Moment hierarchy for the spin-1/2 Heisenberg model on the triangle-decorated square lattice, J = (1, 1)

Spins 1/2 sit on the infinite square lattice with an extra site joined to both ends of every bond. Its 2D cell has three sites (A, B1, B2), and A(1,0) is A shifted by (1,0) cells. Each cell's six bonds form two symmetry classes:
class 1, J₁ = 1: A–A(1,0), A–A(0,1) (original bonds, making a connected net)
class 2, J₂ = 1: A–B1, A–B1(0,1), A–B2, A–B2(1,0) (making a connected net)
H = Σ J Sᵢ·Sⱼ counts each bond once, with ħ = 1. Bound the ground-state energy per site, e.

Bounds and proved ranges are rounded outwards (lower ends down, upper ends up), and a tiny safety margin can shift even round values. Gaps and percentages come from the printed numbers.

Let c₁, c₂ be the means of ⟨S·S⟩ over each class. Then e = (2/3)c₁ + (4/3)c₂. Adding angular momenta shows c₁ + 2c₂ ≥ −3/4 on a triangle (A, B1, A(0,−1)). Multiplying by 2/3 gives e ≥ −0.5000.

Any state bounds e from above. These repeat a unit along the given cell vectors, perhaps with commuting or disjoint gates on top, so that interval arithmetic can evaluate them on the infinite lattice.
optimized unit | repeated by | e ≤
six unentangled spins | (1,1) (1,−1) | −0.25 + 10⁻⁶
six spins with 12 commuting gates exp(−iθSᶻSᶻ), one a bond, in local axes | (1,1) (1,−1) | −0.3699
one 12-site cluster | (2,0) (1,−2) | −0.3827
one 12-site cluster joined by two 4-site gates | (2,0) (1,−2) | −0.3993

The matrix ⟨P†Q⟩ over any list of operators is positive semidefinite in every state. A ground state averaged over symmetries keeps its energy, so entries can be equated under translations and 8 point operations, and many vanish or coincide by spin symmetries and time reversal. Optimizing over the remaining entries, or moments, is a semidefinite program, whose dual certificate is verified in interval arithmetic. Lists are centred on A and B1, with 1 included, and reach is the sum of an operator's sites' distances from the centre, in bonds. For example, with A, A(1,0), B1 as sites 0 to 2, the matrix's real part, summed over components, includes
P \ Q | S₀ | S₁ | S₂ | iS₀×S₁ | iS₀×S₂
S₀ | 3/4 | c₁ | c₂ | −c₁ | −c₂
S₁ | c₁ | 3/4 | ⟨S₁·S₂⟩ | c₁ | 0
S₂ | c₂ | ⟨S₁·S₂⟩ | 3/4 | 0 | c₂
iS₀×S₁ | −c₁ | c₁ | 0 | 3/8 − (1/2)c₁ | (1/2)⟨S₁·S₂⟩
iS₀×S₂ | −c₂ | 0 | c₂ | (1/2)⟨S₁·S₂⟩ | 3/8 − (1/2)c₂

rung | operators added (how many at each centre) | moments | e ≥ | relative gap to −0.3993 | uncertified c₁, c₂ | seconds
1 | Sᵢ to reach 1 (9+3) | 8 | −0.7501 | 88% | −0.37, −0.38 | <0.1
2 | Sᵢ to reach 3 (61+41) | 64 | −0.7501 | 88% | −0.37, −0.38 | <0.1
3 | Sᵢ·Sⱼ on bonds to reach 3 (36+15) | 111 | −0.5001 | 25% | −0.14, −0.30 | <0.1
4 | Sᵢ×Sⱼ on bonds to reach 5 (88+55) | 384 | −0.4666 | 17% | −0.06, −0.32 | 0.4
5 | rank-2 SᵢSⱼ on bonds to reach 3 (36+15) | 384 | −0.4666 | 17% | −0.06, −0.32 | 0.4
6 | products of spins two steps apart to reach 2 (132+36) | 1154 | −0.4421 | 11% | −0.07, −0.30 | 2
7 | three-spin products to reach 2 (112+4) | 1380 | −0.4254 | 6.5% | −0.05, −0.29 | 3
8 | Sᵢ·Sⱼ on bonds to reach 5 (88+55); rank-2 SᵢSⱼ on bonds to reach 5 (88+55); products of spins two steps apart to reach 4 (528+240); three-spin products to reach 3 (208+52) | 4453 | −0.4210 | 5.4% | −0.04, −0.29 | 51
Rank 2 is the symmetric traceless part of the tensor product, and pairs two steps apart get all three products. Three-spin products live on connected triples, as Sᵢ(Sⱼ·Sₖ) and Sᵢ·(Sⱼ×Sₖ). The levels of an eight-arm star require 4c₁ + 4c₂ ≥ −2.5, but rungs 1 and 2 have −3.00 and −3.00. Rung 3 has −1.76.

Starting from rung 7's −0.4254, each group of operators is either dropped or extended by one shell, and the extensions' gains were used to choose rung 8:
operators | e ≥ if dropped | next reach (how many) | moments | e ≥ if extended
Sᵢ | −0.4287 | 4 (105+79) | 1879 | −0.4254
Sᵢ·Sⱼ on bonds | −0.4257 | 4 (48+23) | 1442 | −0.4249
Sᵢ×Sⱼ on bonds | −0.4284 | 6 (108+71) | 1574 | −0.4254
rank-2 SᵢSⱼ on bonds | −0.4254 | 4 (48+23) | 1442 | −0.4254
products of spins two steps apart | −0.4292 | 3 (228+72) | 2001 | −0.4225
three-spin products | −0.4421 | 3 (208+52) | 1538 | −0.4250
Dropping three-spin products costs most, 0.0167 or 64% of that rung's gap. Of the extensions that were run, that of products of spins two steps apart gains most, 0.0029 or 11% of that rung's gap. Adding Sᵢ·Sⱼ on bonds gained 0.25 at first, but only 0.0003 of that is lost by dropping them now.

Rung 8 raises the −0.5000 worked out above to −0.4210, with a separate certificate that isn't printed. So −0.4210 ≤ e ≤ −0.3993, which is 0.1493 to 0.1710 below the unentangled state's −0.25. Diagonalizing 18 sites with periods (2,−2) (1,2) gives an uncertified −0.4087. Minimizing and maximizing a mean under rung 7 and e ≤ −0.3993 bounds it too.
symmetry-averaged mean | rung 8, uncertified | best trial state | proved range
c₁ | −0.042 | 0.060 | −0.230 to 0.111
c₂ | −0.295 | −0.329 | −0.355 to −0.184
S·S on A–B1(1,0) (2 steps) | −0.006 | not run | −0.150 to 0.170
S·S on A–A(1,1) (2 steps) | 0.034 | not run | −0.216 to 0.197
S·S on A–B1(1,−1) (3 steps) | −0.079 | not run | ≥ −0.277
S·S on A–B1(2,0) (3 steps) | −0.071 | not run | ≥ −0.247
S·S on A–B1(2,−1) (4 steps) | −0.053 | not run | not run

At other values of the spin S, rung 7 and a state with commuting gates, its repeating unit and angles chosen afresh for each row, give these bounds, beside the rung's uncertified means, all divided by S²:
S | e/S² ≥ | e/S² ≤ | relative gap | c₁ | c₂ | S·S on A–B1(1,0)
1 | −1.3751 | −1.1958 | 15% | −0.37 | −0.84 | 0.25
3/2 | −1.2477 | −1.1275 | 11% | −0.41 | −0.73 | 0.27
2 | −1.1838 | −1.0947 | 8.1% | −0.44 | −0.67 | 0.29
5/2 | −1.1456 | −1.0753 | 6.5% | −0.45 | −0.63 | 0.29
3 | −1.1203 | −1.0626 | 5.4% | −0.46 | −0.61 | 0.30